Anticommutators of three-fermion operators for the Hubbard model on the infinite stack of honeycomb layers

The number of electrons is free. h is the hopping below for each spin, plus U(n↑ − ½)(n↓ − ½) on each site of one cell. Letters name the sites of a cell, subscripts give the cell's coordinates, and H is the sum of h over all translations. Enclose the ground-state energy per cell, e₀, for
  (a) the hopping (−a₀₀₀†b₀₀₀ − b₀₀₀†a₁₀₀ − b₀₀₀†a₀₁₀ − 4a₀₀₀†a₀₀₁ − 4b₀₀₀†b₀₀₁ + h.c.), with U = 24
  (b) the hopping (−a₀₀₀†b₀₀₀ − b₀₀₀†a₁₀₀ − b₀₀₀†a₀₁₀ − 4a₀₀₀†a₀₀₁ − 4b₀₀₀†b₀₀₁ + h.c.), with U = 8
  (c) the hopping (−a₀₀₀†b₀₀₀ − b₀₀₀†a₁₀₀ − b₀₀₀†a₀₁₀ − 4a₀₀₀†a₀₀₁ − 4b₀₀₀†b₀₀₁ + h.c.), with U = 32
  (d) the hopping (−a₀₀₀†b₀₀₀ − b₀₀₀†a₁₀₀ − b₀₀₀†a₀₁₀ − 3a₀₀₀†a₀₀₁ − 3b₀₀₀†b₀₀₁ + h.c.), with U = 8

Bounds are rounded outwards (lower ones down, upper ones up). Percentages come from the rounded numbers as printed.

(a) For the annihilator χ of one site and spin, let ζ = 2n − 1 for the opposite spin there. Let η be (U/8)ζχ plus each neighbour's annihilator times a share of that bond's hopping. Then η†η + ηη† is the number r², the sum of the squared coefficients. With A = rχ + η and B = rχ − η, A†A + BB† = 2r(r + K), where K is the site's shares of the bonds plus half its interaction. So K ≥ −r. Take, for one translate of each site,
  at a₁₁₁, η = 3ζa₁₁₁ − 2a₁₁₀ − (1/2)b₁₀₁ − (1/2)b₀₁₁ − (1/2)b₁₁₁ − 2a₁₁₂, r² = 9 + 4 + 1/4 + 1/4 + 1/4 + 4 = 71/4
  at b₀₀₁, η = 3ζb₀₀₁ − 2b₀₀₀ − (1/2)a₀₀₁ − (1/2)a₁₀₁ − (1/2)a₀₁₁ − 2b₀₀₂, r² = 9 + 4 + 1/4 + 1/4 + 1/4 + 4 = 71/4
Each bond's two shares add up to its hopping, so H is the sum of the K over sites and spins, and e₀ ≥ −2(√71/2 + √71/2) = −2√71 ≥ −16.8523.

For an upper bound, use a product of dimers, between which hopping has mean 0. A dimer with hopping t and repulsions U and U′ has the ground-state energy −√(4t² + (U + U′)²/16), and a lone electron has −U/4. Take the dimers a₀₀₁–a₀₀₂ and b₀₀₁–b₀₀₂, repeated under the translations (x, y, z) with z even. Averaging over two cells, e₀ ≤ (−√(64 + 144) − √(64 + 144))/2 = −4√13 ≤ −14.4222.

Hence −16.8523 ≤ e₀ ≤ −14.4222, a gap of 100% of the trial energy's depth below the level of separate atoms (at −12).

(b) Take, for one translate of each site,
  at a₁₁₁, η = ζa₁₁₁ − 2a₁₁₀ − (1/2)b₁₀₁ − (1/2)b₀₁₁ − (1/2)b₁₁₁ − 2a₁₁₂, r² = 1 + 4 + 1/4 + 1/4 + 1/4 + 4 = 39/4
  at b₀₀₁, η = ζb₀₀₁ − 2b₀₀₀ − (1/2)a₀₀₁ − (1/2)a₁₀₁ − (1/2)a₀₁₁ − 2b₀₀₂, r² = 1 + 4 + 1/4 + 1/4 + 1/4 + 4 = 39/4
So e₀ ≥ −2(√39/2 + √39/2) = −2√39 ≥ −12.4900.

Take the dimers a₀₀₁–a₀₀₂ and b₀₀₁–b₀₀₂, repeated under the translations (x, y, z) with z even. Averaging over two cells, e₀ ≤ (−√(64 + 16) − √(64 + 16))/2 = −4√5 ≤ −8.9442.

Hence −12.4900 ≤ e₀ ≤ −8.9442, a gap of 72% of the trial energy's depth below the level of separate atoms (at −4).

(c) Take, for one translate of each site,
  at a₁₁₁, η = 4ζa₁₁₁ − 2a₁₁₀ − (1/2)b₁₀₁ − (1/2)b₀₁₁ − (1/2)b₁₁₁ − 2a₁₁₂, r² = 16 + 4 + 1/4 + 1/4 + 1/4 + 4 = 99/4
  at b₀₀₁, η = 4ζb₀₀₁ − 2b₀₀₀ − (1/2)a₀₀₁ − (1/2)a₁₀₁ − (1/2)a₀₁₁ − 2b₀₀₂, r² = 16 + 4 + 1/4 + 1/4 + 1/4 + 4 = 99/4
So e₀ ≥ −2(3√11/2 + 3√11/2) = −6√11 ≥ −19.8998.

Take the dimers a₀₀₁–a₀₀₂ and b₀₀₁–b₀₀₂, repeated under the translations (x, y, z) with z even. Averaging over two cells, e₀ ≤ (−√(64 + 256) − √(64 + 256))/2 = −8√5 ≤ −17.8885.

Hence −19.8998 ≤ e₀ ≤ −17.8885, a gap of 107% of the trial energy's depth below the level of separate atoms (at −16).

(d) Take, for one translate of each site,
  at a₁₁₁, η = ζa₁₁₁ − (3/2)a₁₁₀ − (1/2)b₁₀₁ − (1/2)b₀₁₁ − (1/2)b₁₁₁ − (3/2)a₁₁₂, r² = 1 + 9/4 + 1/4 + 1/4 + 1/4 + 9/4 = 25/4
  at b₀₀₁, η = ζb₀₀₁ − (3/2)b₀₀₀ − (1/2)a₀₀₁ − (1/2)a₁₀₁ − (1/2)a₀₁₁ − (3/2)b₀₀₂, r² = 1 + 9/4 + 1/4 + 1/4 + 1/4 + 9/4 = 25/4
So e₀ ≥ −2(5/2 + 5/2) = −10.

Take the dimers a₀₀₁–a₀₀₂ and b₀₀₁–b₀₀₂, repeated under the translations (x, y, z) with z even. Averaging over two cells, e₀ ≤ (−√(36 + 16) − √(36 + 16))/2 = −2√13 ≤ −7.2111.

Hence −10 ≤ e₀ ≤ −7.2111, a gap of 87% of the trial energy's depth below the level of separate atoms (at −4).